Six particles with a Yukawa potential in two dimensions: the lowest level of each permutation symmetry

Six particles of equal mass move in the two-dimensional continuum at zero total momentum, with H = Σpᵢ²/2m + Σv(rᵢⱼ) over 15 pairs and v(r) = −exp(−0.05r)/r. Units are ħ = m = 1. Functions of their positions are sorted by Young diagrams, from the symmetric [6] to the antisymmetric [1,1,1,1,1,1]. Bound the bottom E of the spectrum for each diagram. Which orderings follow?

Bounds are rounded outwards (lower ones down, upper ones up). Gaps come from the printed numbers.

Pairs. At zero total momentum H is the sum over pairs of ap² + v with a = 2/6 (Hall–Post), so an even pair is above that operator's lowest even level, and an odd pair above its lowest odd one (0 if there is none). These are at least −2.951 and −0.286. On average, even pairs outnumber odd ones by the diagram's content, Σ(column − row).
Stars. H is also half the sum, over each choice of a central particle, of the others moving independently around it in ap² + v with a = 1/5 (Lévy-Leblond). They must fill its levels as if each column of the diagram were one kind of fermion. Let Fₙ be the sum of the lowest n states; labels such as 1p count the levels within a partial wave. A column of length n then contributes [(6 − n)Fₙ + nFₙ₋₁]/2. The lowest states are at or above −4.951 (1s), −0.508 (2s, 1p ×2) and −0.155 (3s).
diagram | content | even, odd pairs | pairs: E ≥
[6] | 15 | 15, 0 | −44.27
[5,1] | 9 | 12, 3 | −36.27
[4,2] | 5 | 10, 5 | −30.94
[4,1,1] | 3 | 9, 6 | −28.28
[3,3] | 3 | 9, 6 | −28.28
[3,2,1] | 0 | 7.5, 7.5 | −24.28
[3,1,1,1] | −3 | 6, 9 | −20.28
[2,2,2] | −3 | 6, 9 | −20.28
[2,2,1,1] | −5 | 5, 10 | −17.62
[2,1,1,1,1] | −9 | 3, 12 | −12.29
[1,1,1,1,1,1] | −15 | 0, 15 | −4.29
Stars beat pairs for none of these; for [1,1,1,1,1,1] they give 3 F₅ ≥ −19.89.

Upper bounds come from one determinant for each column, a product that has exactly that symmetry because the columns fill nested sets of oscillator orbitals, the lowest being exp(−r²/2s), filled in the order x, y, xx, xy, …. With Q quanta, their internal kinetic energy is (Q + 5)/2s, and their potential energy is a sum of Talmi integrals Iₖ, the means of v in the densities r²ᵏ exp(−r²/2s). As v is concave in r², any tangent α + λr² lies above it, and that solvable problem bounds E from the same side (envelope theory). The gap to the best lower bound is relative to the size of the lower bound.
diagram | Q | ⟨V⟩ | s | E ≤ | envelope: E ≤ | gap
[6] | 0 | 15I₀ | 0.0707 | −34.59 | −10.51 | 22%
[5,1] | 1 | 12I₀ + 3I₁ | 0.126 | −23.11 | −7.08 | 36%
[4,2] | 2 | (39/4)I₀ + (9/2)I₁ + (3/4)I₂ | 0.207 | −16.18 | −5.01 | 48%
[4,1,1] | 2 | 9I₀ + 6I₁ | 0.217 | −15.41 | −5.01 | 46%
[3,3] | 3 | (33/4)I₀ + (9/2)I₁ + (9/4)I₂ | 0.317 | −11.89 | −3.67 | 58%
[3,2,1] | 3 | 7I₀ + 7I₁ + I₂ | 0.345 | −10.87 | −3.67 | 55%
[3,1,1,1] | 4 | (23/4)I₀ + (35/4)I₁ − (7/4)I₂ + (9/4)I₃ | 0.5 | −8.30 | −2.76 | 59%
[2,2,2] | 4 | 5I₀ + 8I₁ + 2I₂ | 0.544 | −7.56 | −2.76 | 63%
[2,2,1,1] | 5 | (69/16)I₀ + (153/16)I₁ − (33/16)I₂ + (51/16)I₃ | 0.736 | −6.09 | −2.11 | 65%
[2,1,1,1,1] | 6 | (21/8)I₀ + (93/8)I₁ − (33/8)I₂ + (39/8)I₃ | 1.1 | −4.34 | −1.63 | 65%
[1,1,1,1,1,1] | 8 | 15I₁ − 9I₂ + 9I₃ | 2.28 | −2.21 | −0.99 | 48%

What follows. The bounds order 24 of the 55 pairs of diagrams, through chains of these steps: [6] is below [4,2], [4,1,1], [3,3], [3,2,1], [3,1,1,1], [2,2,2] and [2,2,1,1]; [5,1] is below [3,1,1,1], [2,2,2], [2,2,1,1] and [2,1,1,1,1]; [4,2] and [4,1,1] are below [2,1,1,1,1]; [3,3], [3,2,1], [3,1,1,1], [2,2,2], [2,2,1,1] and [2,1,1,1,1] are below [1,1,1,1,1,1].